Electron capture from He⁺ (n = 3) into Sc²⁰⁺ (n = 19)

An electron in ℝ³ has H = −½Δ − 21/r_A − 2/r_B in atomic units, with A and B fixed R apart. In ξ = (r_A+r_B)/R and η = (r_B−r_A)/R, the level 19xδ of ScHe²²⁺ has axial angular momentum m = 2, no node in ξ and 16 nodes in η, and 20yδ has one more in η (the names are those of the united atom). How close do their energies E come for 40 ≤ R ≤ 50?

Bounds are rounded outwards (lower ones down, upper ones up). Percentages and the tables' bounds on the gap come from the printed numbers.

A's n = 19 parabolic state with n₁ = 0, n₂ = 16 has E ≈ −0.6108 − 2/R − 304/(7R²) − 2888/(3R³), and B's n = 3 state with n₂ = 0 has E ≈ −2/9 − 21/R + 189/R³. To order 1/R these uncertified curves meet at 19/(2525/6498) = 48.9, and with all their terms at 44.9. Their combinations have 16 + 0 = 16 or 17 nodes in η.

With E = −2p²/R², 2r_Ar_B(H−E) is the sum of X = −∂(ξ²−1)∂ + 4/(ξ²−1) + p²(ξ²−1) − 23Rξ on ξ > 1 and Y = −∂(1−η²)∂ + 4/(1−η²) + p²(1−η²) − 19Rη on |η| < 1. Both levels use X's lowest eigenvalue α, with Y's 17th or 18th β. Those never coincide, so 19xδ and 20yδ can't cross. As α + β grows with p and vanishes at a level, the level is above a trial energy exactly when α + β > 0 there. On Laguerre and Legendre series, X and Y are diagonal plus a sum of squares. Dropping the squares beyond a cut gives exact floors under α and β, and zeroing the coefficients beyond it gives ceilings.
At R = 44 and p = 26.1, 19xδ has α ≤ −923 and β ≤ 922, so α + β ≤ −1, and 20yδ has α ≥ −923.2 and β ≥ 924.6, so α + β ≥ 1.4. In Y, 681.2(1−η²) − 836.0η crests at η = −0.61 with the value 937.7, 16.0 above 19xδ's β ≈ 921.7, so the electron has to tunnel from B to A.

At 44, cuts at N Laguerre and L Legendre terms give:
N | L | 19xδ | 20yδ | apart by at least | time
4 | 33 | [−1.30, −0.69] | [−1.12, −0.65] | overlap | 40 ms
4 | 36 | [−0.935, −0.703] | [−0.924, −0.676] | overlap | 40 ms
4 | 39 | [−0.777, −0.703] | [−0.716, −0.693] | overlap | 40 ms
4 | 42 | [−0.7115, −0.7052] | [−0.7068, −0.7003] | overlap | 40 ms
5 | 46 | [−0.70591, −0.70584] | [−0.70113, −0.70105] | 0.00471 | 40 ms
6 | 50 | [−0.70586, −0.70584] | [−0.70107, −0.70106] | 0.00477 | 40 ms

From 40 to 50 the two trade places. The last column has each one's probability (uncertified) of being on B's side of the crest in Y's potential.
R | 19xδ | 20yδ | gap ≤ | on B
40 | [−0.754, −0.753] | [−0.725, −0.724] | 0.030 | 0.89, 0.14
43 | [−0.7159, −0.7158] | [−0.7074, −0.7073] | 0.0086 | 0.80, 0.20
43.5 | [−0.7105, −0.7104] | [−0.7045, −0.7044] | 0.0061 | 0.67, 0.32
44 | [−0.705850, −0.705849] | [−0.701066, −0.701065] | 0.00479 | 0.39, 0.60
44.5 | [−0.7025, −0.7024] | [−0.6967, −0.6966] | 0.0059 | 0.13, 0.85
45.5 | [−0.698, −0.697] | [−0.687, −0.686] | 0.012 | 0.02, 0.97
50 | [−0.683, −0.682] | [−0.645, −0.644] | 0.039 | <0.01, 0.99

A table says nothing between its rows, but the product RE falls as R grows, by the virial theorem. So on a stretch [x, y] the gap is at least (y × 20yδ's floor at y − x × 19xδ's ceiling at x)/y. For instance,
on [47.5, 50], (47.5×0.69 − 50×0.645)/50 ≥ 0.0105;
on [46.1, 47.5], (46.1×0.695 − 47.5×0.667)/47.5 ≥ 0.00751;
on [45.27, 46.1], (45.27×0.698 − 46.1×0.681)/46.1 ≥ 0.00443;
on [44.11, 44.28], (44.11×0.7049 − 44.28×0.6988)/44.28 ≥ 0.00339;
on [43.94, 44.11], (43.94×0.7063 − 44.11×0.7002)/44.11 ≥ 0.00337;
on [43.76, 43.94], (43.76×0.7079 − 43.94×0.7016)/43.94 ≥ 0.00340;
on [41.2, 42.48], (41.2×0.7375 − 42.48×0.7103)/42.48 ≥ 0.00497;
on [40, 41.2], (40×0.753 − 41.2×0.718)/41.2 ≥ 0.0130.
14 stretches prove a gap of at least 0.00300, 28 stretches (1.8 s) prove 0.00440, and 57 stretches (3.6 s) prove 0.00470. So the least gap is in [0.00470, 0.00479], which fixes it to 1.9%; its top end is 2.2% of He⁺'s n = 3 binding energy.

The slopes of the two series differ by 19/R² − 86.9/R³ − 3455/R⁴ = 0.00787 at R = 44.0. With that, Landau–Zener theory (no bound) gives even odds of capture in one passage at the radial speed π(0.00479)²/(2 ln 2 × 0.00787) = 0.0066.